Weighted clusters for the transverse-field Ising antiferromagnet on the frustrated bilayer triangular lattice, J = (1, 0.5, 0.4), h = 3.5

Spins 1/2 with Pauli matrices X, Y, Z sit on the infinite frustrated bilayer triangular lattice. Its 2D cell has two sites (A1, A2), and A1(1,0) is A1 shifted by (1,0) cells. Each cell's 13 bonds form three symmetry classes:
class 1, J₁ = 1: A1–A1(1,0), A1–A1(0,1), A1–A1(1,−1), A2–A2(1,0), A2–A2(0,1), A2–A2(1,−1) (in a layer, making separate nets)
class 2, J₂ = 0.5: A1–A2 (rungs, making dimers)
class 3, J₃ = 0.4: A1–A2(1,0), A1–A2(−1,0), A1–A2(0,1), A1–A2(0,−1), A1–A2(1,−1), A1–A2(−1,1) (diagonals between the layers, making a connected net)
H = Σ J ZᵢZⱼ − h Σ Xᵢ counts each bond once, with h = 3.5. Bound the ground-state energy per site, e.

Bounds are rounded outwards (lower ones down, upper ones up). Gaps and percentages come from the printed numbers.

Let z₁, z₂, z₃ be the means of ⟨ZZ⟩ over each class and x that of ⟨X⟩ over the sites. Then e = 3z₁ + 0.25 z₂ + 1.2 z₃ − 3.5 x. A site's X term anticommutes with its half of its bonds, of norm 4.45. Their squares add, so e ≥ −√(3.5² + 4.45²) ≥ −5.6615.

Any state bounds e from above. These repeat a unit along the given cell vectors, perhaps with commuting or disjoint gates on top, so that interval arithmetic can evaluate them on the infinite lattice.
optimized unit | repeated by | e ≤
six unentangled spins | (1,1) (1,−2) | −3.5036
two spins with 13 commuting gates exp(−iθSᶻSᶻ), one a bond, in local axes | (1,0) (0,1) | −3.6747
one 16-site cluster | (3,−2) (1,2) | −3.6175
one 14-site cluster joined by two 4-site and two 3-site gates | (2,−3) (1,2) | −3.6690

For Anderson's cluster bound, spread one cell's total couplings, 6 for z₁, 0.5 for z₂, 2.4 for z₃ and −7 for x, over the matching terms in a cluster, to make an operator W. Averaged over its symmetry copies, ⟨W⟩ = 2e in the ground state, so e ≥ λ/2 for its lowest eigenvalue λ. The weights can be tuned, and other terms added with weights that cancel over equivalent places, since neither changes that average. These are six of 50 clusters tried with tuned weights, each the best trade-off of bound and simplicity in its size range, except III, picked as a weaker contrast:
I, A1 with four of its 13 neighbours: A1, A1(−1,0), A2, A1(0,−1), A1(−1,1)
II, a 5-site simplex with two of its 19 neighbours: A1, A2, A1(1,0), A2(1,0), A2(0,1), A2(1,1), A2(−1,1)
III, A1 with seven of its 13 neighbours: A1, A2, A1(1,0), A1(−1,0), A1(0,1), A1(0,−1), A1(1,−1), A1(−1,1)
IV, a class-1 triangle with six of its 21 neighbours: A1, A1(1,0), A1(0,1), A2, A2(1,0), A2(0,1), A1(1,1), A1(1,−1), A1(−1,1)
V, A1 with ten of its 13 neighbours: A1, A1(−1,0), A2, A2(−1,0), A1(0,−1), A1(−1,1), A2(0,−1), A2(−1,1), A1(1,0), A1(0,1), A1(1,−1)
VI, a class-2 bond with its twelve neighbours: A1, A2, A1(1,0), A1(−1,0), A1(0,1), A1(0,−1), A2(1,0), A2(−1,0), A2(0,1), A2(0,−1), A1(1,−1), A1(−1,1), A2(1,−1), A2(−1,1)

The table has certified lower bounds on e, with the number of free weights in brackets. The gap is from a row's best bound to the best trial state's energy, relative to that energy's magnitude, 3.6747.
cluster | sites | bonds by class | equal weights | tuned weights | added pair terms | added three-site terms | gap | seconds
I | 5 | 5+1+3 | −4.0373 | −3.9351 (6) | −3.9017 (12) | −3.8999 (30) | 6.1% | 0.2
II | 7 | 8+2+6 | −3.9984 | −3.8511 (9) | −3.8012 (21) | −3.7992 (90) | 3.4% | 1
III | 8 | 12+1+6 | −3.8873 | −3.8647 (3) | −3.8636 (5) | −3.8619 (12) | 5.1% | 0.8
IV | 9 | 12+3+12 | −3.8828 | −3.8214 (5) | −3.7986 (11) | −3.7975 (61) | 3.3% | 6
V | 11 | 17+4+15 | −3.8570 | −3.7758 (26) | −3.7547 (88) | not run | 2.2% | 27
VI | 14 | 24+7+24 | −3.8291 | −3.7529 (4) | −3.7516 (10) | not run | 2.1% | 24
On VI, tuned weights close 49% of the gap from −3.8291 and added pair terms 0.84%. The 7 sites of II beat the 8 of III by 0.0627.

Number the sites of IV from 1 to 9. Each row's terms share its weight evenly.
for | terms | equal weight | mean in a ground state of that W | tuned weight
z₁ | 1–2, 1–3, 2–3 | 1.5 | −0.159 | 3
z₁ | 1–8, 1–9, 2–7, 2–8, 3–7, 3–9 | 3 | −0.216 | 2.5
z₁ | 4–5, 4–6, 5–6 | 1.5 | −0.193 | 0.5
z₂ | 1–4, 2–5, 3–6 | 0.5 | 0.066 | 0.5
z₃ | 1–5, 1–6, 2–4, 2–6, 3–4, 3–5 | 1.2 | −0.062 | 2
z₃ | 4–8, 4–9, 5–7, 5–8, 6–7, 6–9 | 1.2 | −0.083 | 0.4
x | 1, 2, 3 | −7/3 | 0.900 | −5.9
x | 4, 5, 6 | −7/3 | 0.936 | −1.1
x | 7, 8, 9 | −7/3 | 0.928 | 0
Equal weights let z₁ be −0.216 on 1–8 but −0.159 on the equivalent 1–2. Tuning gives these two terms the weights 0.42 and 1.0, and both means become −0.161 in a mixture of the tuned W's lowest states. With these rounded weights, interval Cholesky factorization proves W ≥ −7.6436, so e ≥ −3.8218. The table's −3.8214 comes from a separate certificate, with the weights tuned to seven decimals.

That optimum still tells apart operators that the lattice makes equivalent. Added terms equalize the set below, the best of up to four tried, using two of the six further free weights.
added terms | mean beforehand | weight
Y₁Y₂, Y₁Y₃, Y₂Y₃ | 0.187 | 2.1
Y₁Y₈, Y₂Y₇, Y₃Y₇, Y₂Y₈, Y₁Y₉, Y₃Y₉ | 0.152 | −2.1
Y₄Y₅, Y₄Y₆, Y₅Y₆ | 0.154 | 0
The nine earlier weights are now 5.7, 0.2, 0.1, 0.5, 2.3, 0.1, −6.8, 0, −0.2. With this rounding, W ≥ −7.6015, so e ≥ −3.8008, a gain of 0.021. The table's −3.7986 comes from a separate certificate, with all eleven free weights tuned to seven decimals.

The best lower bound is the table's entry for VI with added pair terms, whose certificate isn't printed. So −3.7516 ≤ e ≤ −3.6747, which is 0.1711 to 0.2480 below the unentangled state's −3.5036. Diagonalizing 16 sites with periods (3,−2) (1,2) gives an uncertified −3.6611, which the upper bound rules out for the infinite lattice.
uncertified mean | optimum of cluster VI | best trial state | difference × coefficient in e
z₁ | −0.1445 | −0.0896 | 0.1647
z₂ | 0.0736 | −0.0032 | −0.0192
z₃ | −0.0686 | −0.0214 | 0.0566
x | 0.9297 | 0.9655 | −0.1253
The last column adds up to 0.0768, which differs from cluster VI's gap of 0.0769 owing to rounding.

Retuning cluster V, without added terms, at other values of h gives these bounds, beside its uncertified means:
h | e ≥ | z₁ | z₂ | z₃ | x
0.5 | −1.4794 | −0.33 | 0.50 | −0.32 | 0.49
1.5 | −2.0834 | −0.27 | 0.40 | −0.25 | 0.71
2.5 | −2.8777 | −0.20 | 0.20 | −0.16 | 0.86
4.5 | −4.7175 | −0.11 | 0.05 | −0.08 | 0.95
5.5 | −5.6796 | −0.09 | 0.02 | −0.06 | 0.97
7.5 | −7.6332 | −0.07 | 0.004 | −0.05 | 0.98
Used as a trial state at another h, the original ground state has energy e + (−x)(h − 3.5), which can't be below that row's bound. Since e ≤ −3.6747, h = 7.5 gives x ≤ (−7.6332 + 3.6747)/(−4) ≤ 0.990 and h = 2.5 gives x ≥ (−2.8777 + 3.6747)/1 ≥ 0.797.